The Hartree–Fock weight in SH₂F⁺, from energy moments

SH₂F⁺ has the mirror plane yz, with z pointing from S to F and the SH₂ bisector tilted by ω from −z towards +y. It has S–H = 1.38 Å, S–F = 1.58 Å, ∠HSH = 94° and ω = 77°. Ĥ is the Coulomb Hamiltonian of 14 electrons (12 more are frozen) in 10 orbitals: 6a′² 7a′² 8a′² 2a″² 9a′² 3a″² 10a′² of Hartree–Fock (RHF) in cc-pVDZ, and the 3 virtual combinations closest to the STO-3G space. Its rounded integrals define a finite-basis problem, not the continuum one. Energies are in mEh, with totals counted from E(RHF) = −497.767 Eh. The Fock levels are 6a′ −1923 (86% on F), 7a′ −1333 (65% on S), 8a′ −1012 (66% on F), 2a″ −1011 (58% on F), 9a′ −973 (78% on F), 3a″ −876 (39% on F), 10a′ −791 (69% on S), 11a′ −36 (68% on S), 4a″ 22 (53% on H) and 12a′ 99 (55% on H). Percentages are uncertified weights of orbitals on sets of like atoms and, below, of vectors in excitations i → a of the RHF determinant (only the largest are listed).

ψ is the lowest of 2528 ¹A′ states (in Cs), with energy E₀. Bound w = |⟨Φ|ψ⟩|², for the RHF determinant Φ, from its Lanczos coefficients a_k (diagonal) and b_k, which encode its energy moments, and a sharp floor under the second level. Bounds are rounded outwards. Widths are taken from the printed bounds; other table entries, intermediate steps and diagnostics use unrounded values.

As exceptions, (V/D)², the share of the variance and the share of the slack come from the printed numbers.

The second ¹A′ level (70% 10a′ → 11a′), rounded down, is β = 280. A verified Cholesky factorization of Ĥ − β plus a rank-one term proves that only ψ lies below it (this step needs the whole matrix, and is not timed below). So w is Φ's whole weight below 280. These are the heaviest excitations in ψ, each with the norm V and mean energy D of its part of ĤΦ, and the first-order weight (V/D)² (all uncertified):
excitation | coupling V | energy D | (V/D)² | weight in ψ
3a″ 10a′ → 4a″ 12a′ | 66 | 1294 | 0.0026 | 0.0039
8a′ 9a′ → 11a′² | 71 | 1223 | 0.0034 | 0.0034
3a″² → 4a″² | 66 | 1281 | 0.0027 | 0.0031
8a′² → 11a′² | 79 | 1274 | 0.0038 | 0.0030
9a′² → 11a′² | 69 | 1223 | 0.0032 | 0.0027

Their V² make up 25% of the variance, b₁² = 312.65². With a₁ = 0, Cantelli's inequality gives w ≥ 280²/(280² + 312.65²) ≈ 0.445. Next, a₂ = 1662.90, so the Ritz values are 831.45 ∓ √(831.45² + 312.65²) = −56.84 and 1719.74. As E₀ is below the first, averaging (Ĥ − 1719.74)² in Φ gives w ≤ (312.65² + 1719.74²)/1776.58² ≈ 0.969 (Gauss). For the other side, the pivots of the Lanczos matrix minus β start from d₁ = −280, with d₂ = 1662.90 − 280 + 312.65²/280 = 1732.0. Closing the chain with a* = β + b₂²/d₂ = 280 + 737.35²/1732.0 = 593.9 makes β an eigenvalue, with the levels −99.8, 280 and 2076.6 (Gauss–Radau) and the lowest eigenvector (1, −0.3193, 0.3394). No spectrum with these moments has less weight below β (Chebyshev–Markov–Stieltjes), so w ≥ 1/(1 + 0.3193² + 0.3394²) ≈ 0.821.

Repeating this for 10 steps (63 ms to find a_k and b_k), the lowest levels also enclose E₀ (Lehmann, Ritz). The last column uses the uncertified w = 0.95131:
k | a_k | b_k | d_k | a* | E₀ ≥ | E₀ ≤ | w ≥ | w ≤ | width/(1 − w)
1 | 0 | 313 | −280 | −69 | −349.2 | 0 | 0.445 | 1 | 11
2 | 1663 | 737 | 1732 | 594 | −99.9 | −56.8 | 0.821 | 0.969 | 3.0
3 | 2600 | 1078 | 2006 | 860 | −72.3 | −64.1 | 0.920 | 0.957 | 0.76
4 | 3547 | 1871 | 2688 | 1582 | −67.8 | −65.3 | 0.941 | 0.954 | 0.27
5 | 4608 | 2602 | 3025 | 2518 | −66.8 | −65.6 | 0.9466 | 0.9528 | 0.13
6 | 6066 | 3038 | 3548 | 2882 | −66.33 | −65.85 | 0.9489 | 0.9521 | 0.066
7 | 7362 | 3652 | 4480 | 3256 | −66.15 | −65.92 | 0.9501 | 0.9518 | 0.035
8 | 6812 | 3373 | 3556 | 3480 | −66.08 | −65.96 | 0.95063 | 0.95156 | 0.019
9 | 7653 | 3296 | 4173 | 2883 | −66.038 | −65.983 | 0.95094 | 0.95143 | 0.010
10 | 7082 | 3195 | 4200 | 2710 | −66.017 | −65.992 | 0.95113 | 0.95137 | 0.0049

At k = 3, 85% of the slack is in the lower bound, whose spectrum puts 0.046 at 280. The true second level has 6.2×10⁻⁷, and the heaviest excited levels have 0.0037 at 955 (15% 9a′ 10a′ → 11a′ 12a′), 0.0035 at 1127 (24% 3a″ 10a′ → 4a″ 12a′) and 0.0035 at 1170 (9.0% 3a″² → 12a′²), uncertified. Lowering β to 107 or 3 would leave w ≥ 0.843 or 0.535. Knowing E₀ = −66.00 would give Eckart's w ≥ 280/346.00 ≈ 0.809, and Gordon's w ≤ 1/(1 + (66.00/312.65)²) ≈ 0.958, and then [0.932, 0.953] at k = 2, [0.9480, 0.9519] at k = 3 and [0.9502, 0.9516] at k = 4.

Varying S–F, with new orbitals each time:
S–F | b₁ | a₂ | b₂ | β | w ≥ (Cantelli) | w at k = 2 | w later | heaviest excitation
1.40 Å | 309 | 1928 | 891 | 389 | 0.613 | [0.876, 0.977] | [0.9575, 0.9622] at k = 5 | 0.44% 3a″² → 4a″²
1.58 Å | 313 | 1663 | 737 | 280 | 0.445 | [0.821, 0.969] | [0.9489, 0.9521] at k = 6 | 0.39% 3a″ 10a′ → 4a″ 12a′
1.80 Å | 319 | 1419 | 695 | 135 | 0.151 | [0.607, 0.957] | [0.9236, 0.9269] at k = 8 | 1.5% 9a′² → 11a′²
2.10 Å | 330 | 1210 | 742 | −13 | none | [0.092, 0.940] | [0.8580, 0.8625] at k = 11 | 5.9% 10a′² → 11a′²
2.50 Å | 344 | 1057 | 806 | −127 | none | [0, 0.920] | [0.7477, 0.7524] at k = 17 | 20% 10a′² → 11a′²

So w falls at each step from 1.40 Å to 2.50 Å.